Temple and Schur bounds for Mn₂Fe₂ as a triangle with a dangling site

Sites 1, 2 are Mn³⁺ (s = 2); sites 3, 4 are Fe³⁺ (s = 5/2). H = Σ J Sᵢ·Sⱼ over 4 bonds (model values, cm⁻¹):
J = 40 on 3–4
J = 30 on 1–3, 2–3
J = 12 on 1–2
Bound E(S), the lowest energy of total spin S, and find the ground state's spin.

Bounds are rounded outwards (lower ones down, upper ones up), and the squared elements w and the terms of Schur's sum are rounded up. Errors and differences come from the printed numbers.

With S(…) summing spins, H is H₀ = 12 S₁·S₂ + 30 S(1,2,4)·S₃ plus V = 10 S₃·S₄. If S(1,2) and S(1,2,4) have spins a and b, H₀ has Kambe's levels ε = 6 a(a+1) − 15 b(b+1) + 15 S(S+1) − 203.25. Also 10 S₃·S₄ ≥ −10×(5/2)×(5/2 + 1) = −87.5.

By Weyl, a sector's nth level is at least its nth ε − 87.5; ρ is this bound for n = 2. Its first Kambe state has ⟨H⟩ = η ≥ E, where each bond of V adds J × projection factors × the dot product of the groups it joins. V's squared elements w to other states follow from 6j symbols, and only nonzero ones are listed. Temple gives E ≥ η − Σw/(ρ − η) if η < ρ. The Schur complement gives E ≥ L if L < ρ and Σ w/(ε − 87.5 − L) ≤ η − L.

S = 4, 19 multiplets: (a, b) = (4, 13/2) at ε = −514.5, (3, 11/2) at −367.5, (4, 11/2) at −319.5, (2, 9/2) at −238.5, …
  η = −514.5 + 10×(5/13)×(−75/4) = −7626/13, between −586.6154 and −586.6153, and ρ = −455.
  To (4, 11/2) at −319.5: w = 10²×1400/507 < 276.14
  Temple: E ≥ −586.6154 − 276.14/131.6153 ≥ −588.72.
  Schur: L = −588.14 works, as 276.14/181.14 ≤ 1.5245 ≤ 1.5246.

S = 3, 20 multiplets: (a, b) = (3, 11/2) at ε = −487.5, (4, 11/2) at −439.5, (2, 9/2) at −358.5, (3, 9/2) at −322.5, …
  η = −487.5 + 10×(5/11)×(−65/4) = −6175/11, between −561.364 and −561.363, and ρ = −527.
  To (3, 9/2) at −322.5: w = 10²×270/121 < 223.2
  Temple: E ≥ −561.364 − 223.2/34.363 ≥ −567.86.
  Schur: L = −562.83 works, as 223.2/152.83 ≤ 1.461 ≤ 1.466.

Diagonalization certifies −587.84727 ≤ E(4) ≤ −587.84726. Errors from that upper end, relative to η − E ≈ −586.6153 + 587.84726 = 1.23196, with Schur and Ritz keeping the lowest Kambe states exactly:
  Weyl: ≥ −602 (1149%)
  Temple: ≥ −588.72 (71%)
  1 to 2 states: ≥ −588.14 (24%), ≤ −586.6153 (100%)
  3 to 5 states: ≥ −587.8496 (0.19%), ≤ −587.835 (1.0%)
  9 states: ≥ −587.84728 (<0.01%), ≤ −587.84717 (<0.01%)
Second-order perturbation theory, −586.6153 − 276.14/195 ≈ −588.03, is too low by 15% of η − E.

For other spins Weyl gives E(2) ≥ −536 from (2, 9/2), E(1) ≥ −485 from (1, 7/2), E(5) ≥ −452 from (4, 13/2), and no less for the rest. So S = 4 is lowest, by between −562.83 + 587.84726 = 25.01726 and −561.363 + 587.84727 = 26.48427 cm⁻¹.